The spin of four strongly repelling electrons on a seven-site cluster with 13 bonds

The seven sites have one orbital each, and the 13 bonds are 1–2–…–7, 1–7, 2–5, 2–6, 2–7, 3–7, 4–6 and 5–7. The Hamiltonian is H = −t Σ hᵢⱼ + U Σ nᵢ↑nᵢ↓, where hᵢⱼ = Σσ (c†ᵢσ cⱼσ + h.c.) hops along a bond. Here t = −1, so energies are in units of |t|.

This finite Hubbard model holds four electrons, and E(S) is its lowest energy with total spin S. Which spin does the ground state have at large U, and from which U on can that be proved?

Each U that suffices for the proof is rounded up, as are bounds marked ≤. Ratios come from the printed numbers.

The one-electron levels are −2.63415, −1 (twice), −0.62207, 0.30923, 1 and 3.94698. The fully polarized state fills the lowest four, for an energy of −5.2562 at any U. Let T be the hopping, P project on states with no doubly occupied site, and Q = 1 − P. At U = ∞ only PTP is left.

S | multiplets in P | in Q | lowest of T | lowest of PTP
0 | 70 | 126 | −7.2683 | −5.2005
1 | 105 | 105 | −7.2683 | −5.3750
2 | 35 | 0 | −5.2562 | −5.2562

The triplet wins at U = ∞, and since that state feels no repulsion, its energy E* ≈ −5.3750 is an upper bound at every U. For another spin, let γ be the height of PTP above E*, and κ the depth of T below E*, so that Q(H − E*)Q ≥ U − κ. With B = QTP, the Schur complement shows that this spin lies above E* once U > κ + ‖B(PTP − E*)⁻¹B†‖, and more crudely once U > κ + ‖B‖²/γ. For S = 0 the crude value is about 1.8933 + 23.03/0.1745. Keeping all of QHQ gives the exact U at which the spin passes E*. Each value is rounded up and verified (0.03 s in all), and covers every larger U. S = 2 has no states in Q, and stays above E*.

S | κ | γ | ‖B‖² | U that suffices: crude | with the resolvent | with all of QHQ
0 | 1.8933 | 0.1745 | 23.03 | 134 | 42.4 | 37.2

So the ground state is a triplet for every U ≥ 37.2. The crude test asks for 3.6 times that, and the resolvent for 1.14 times. The triplet's own energy is lower at finite U, and an upper bound found at one U holds for all smaller U. Using it in place of E* extends the proof a step at a time.

from U | E(1) ≤ | first other spin to reach it | proved down to U
37.2 | −5.5095 | 0 | 20.3
20.3 | −5.6145 | 0 | 14.6
14.6 | −5.6992 | 0 | 11.8
11.8 | −5.7668 | 0 | 10.1
10.1 | −5.8230 | 0 | 8.93
8.93 | −5.8718 | 0 | 8.09
8.09 | −5.9136 | 0 | 7.46
7.46 | −5.9496 | 0 | 6.97

Together these prove S = 1 for all U ≥ 6.97, where we stop. Uncertified values of E(S) − E*, for the spins that depend on U, are:

U | S = 0 | S = 1
1 | −1.533 | −1.528
2 | −1.260 | −1.253
5 | −0.759 | −0.772
10 | −0.394 | −0.452
20 | −0.137 | −0.243
50 | 0.044 | −0.101
100 | 0.108 | −0.051

Other electron numbers N < 7 go the same way.

N | E* | other S | κ | γ | ‖B‖² | U with the resolvent | with all of QHQ
2 | −4.5262 (S = 0) | 1 | −0.8921 | 0.8921 | 0.00 | 0 | 0
3 | −5.0410 (S = 1/2) | 3/2 | −0.4069 | 0.4069 | 0.00 | 0 | 0
5 | −5.2547 (S = 3/2) | 1/2 | 3.0136 | 0.1546 | 24.27 | 53.5 | 48.2
5 | the same | 5/2 | −0.3077 | 0.3077 | 0.00 | 0 | 0
6 | −3.9470 (S = 3) | 0 | 5.3213 | 0.5924 | 26.91 | 24.2 | 17.3
6 | the same | 1 | 4.9434 | 0.3612 | 24.53 | 32.3 | 26.1
6 | the same | 2 | 3.6341 | 0.1062 | 17.72 | 39.4 | 34.5